Barta's bound for the XY model on a triangulated polyhedron with 18 vertices

For 18 spins 1/2, H = Σ (−SᵢˣSⱼˣ − SᵢʸSⱼʸ) over 48 bonds: the path 1–2–…–18, 1–3, 1–7, 2–5, 2–7, 2–10, 2–11, 3–5, 3–6, 3–7, 4–6, 5–9, 5–10, 6–8, 6–9, 7–11, 8–11, 8–12, 8–17, 9–15, 9–17, 10–14, 10–15, 11–14, 12–14, 12–17, 12–18, 13–18, 14–18, 15–17, 15–18, 16–18. Bound the lowest energy E with total Sᶻ = 0, and the step from E to the lowest energy with Sᶻ = 1.

Bounds are rounded outwards (lower ones down, upper ones up) unless marked “about”, and the stars' minima are rounded down. Errors and the step's range come from the printed bounds.

Every exchange element is −1/2, though the graph has odd loops, so E ≥ min Hψ/ψ for any ψ > 0 on the 48,620 configurations with 9 spins down. If a counts antiparallel bonds, ψ = 1 has Hψ/ψ = −0.5a. As a is at most 32 and averages 48×2×9×9/(18×17) = 432/17, −16 ≤ E ≤ −12.705.

Take ψ = tᵃ with t = 1.09. Exchanging an antiparallel bond's spins adds −½t^(the change in a) to the diagonal energy. The worst configuration at 12 of the 22 values of a:
a | configurations | down spins of the worst | Hψ/ψ
32 | 100 | {2,3,6,8,10,12,13,15,16} | −½(8t⁻¹ + 24t⁻²) ≥ −13.770
30 | 2108 | {1,2,4,8,9,10,12,13,16} | −½(4t + 10 + 4t⁻¹ + 10t⁻² + 2t⁻³) ≥ −13.996
28 | 5996 | {3,6,7,8,10,13,14,15,16} | −½(4t² + 4t + 12 + 4t⁻¹ + 4t⁻²) ≥ −14.075
27 | 6328 | {1,5,6,8,9,10,12,13,16} | −½(t⁴ + 7t² + 4t + 8 + 5t⁻¹ + t⁻² + t⁻³) ≥ −14.145
26 | 6280 | {3,6,7,8,9,13,14,15,16} | −½(2t⁴ + t³ + 7t² + 2t + 8 + 5t⁻¹ + t⁻²) ≥ −14.022
24 | 5296 | {1,6…10,13,14,15} | −½(2t⁴ + 2t³ + 12t² + 4t + 4) ≥ −14.016
22 | 2780 | {1,3,5,6,9,10,13,14,15} | −½(3t⁶ + 4t⁴ + 2t³ + 6t² + 3t + 1 + 3t⁻¹) ≥ −13.710
20 | 1448 | {1,2,3,5,9,10,13,14,15} | −½(2t⁶ + 6t⁴ + 4t³ + 6t² + 2t) ≥ −13.157
18 | 400 | {3,4,6,7,8,11,12,13,14} | −½(6t⁶ + 5t⁴ + 3t³ + 3t² + t) ≥ −12.830
16 | 132 | {1,2,7,8,10…14} | −½(4t⁶ + 10t⁴ + 2t³) ≥ −11.708
14 | 44 | {2,3,5…11} | −½(8t⁶ + 4t³ + 2t) ≥ −10.389
12 | 4 | {1…8,10} | −½(8t⁴ + 4t⁻²) ≥ −7.330
The other values of a give at least −14.089, so E ≥ −14.145. Raising t worsens the row a = 27, and lowering it a = 30. Numerically, those values of a hold 16% and 11% of the true state's weight.

For comparison, a star of d bonds with Sᶻ = m has its lowest level at −Δ/4 − ½√((d+1)²/4 + (Δ² − 1)m²) if |m| ≤ (d − 1)/2, where Δ = 0 is the zz coupling. Its polarized states, at Δd/4, lie higher. H is half the sum of the stars of 3 and 6 bonds around every site, with the minima −4/4 and −½√(3.5² − 1×0.5²), so E ≥ ½(−4×1 − 14×1.733) = −14.131.

The eigenvector certifies −13.25389 ≤ E ≤ −13.25388. Barta's and Rayleigh's bounds, each optimized, with parameters counted after symmetry and errors relative to that upper end:
  tᵃ (1 parameter, 0.1 s): −14.105 (6.4%) and −13.177 (0.58%)
  a factor per bond (8 parameters, 0.3 s): −13.837 (4.4%) and −13.207 (0.35%)
  + pairs at distance 2 (21 parameters, 0.8 s): −13.433 (1.4%) and −13.25307 (0.0061%)
  + all pairs (26 parameters, 0.7 s): −13.413 (1.2%) and −13.25330 (0.0044%)
Rayleigh's best t is about 1.124, and at its unrounded value Barta's bound is about −14.9.

With 8 spins down, such functions give [−13.279, −13.09962]. So by them alone the step lies between −13.279 + 13.2533 = −0.0257 and −13.09962 + 13.413 = 0.31338, which doesn't even show its sign. That sector's eigenvector certifies [−13.10025, −13.10024], and the two eigenvectors narrow the difference to [0.15363, 0.15365].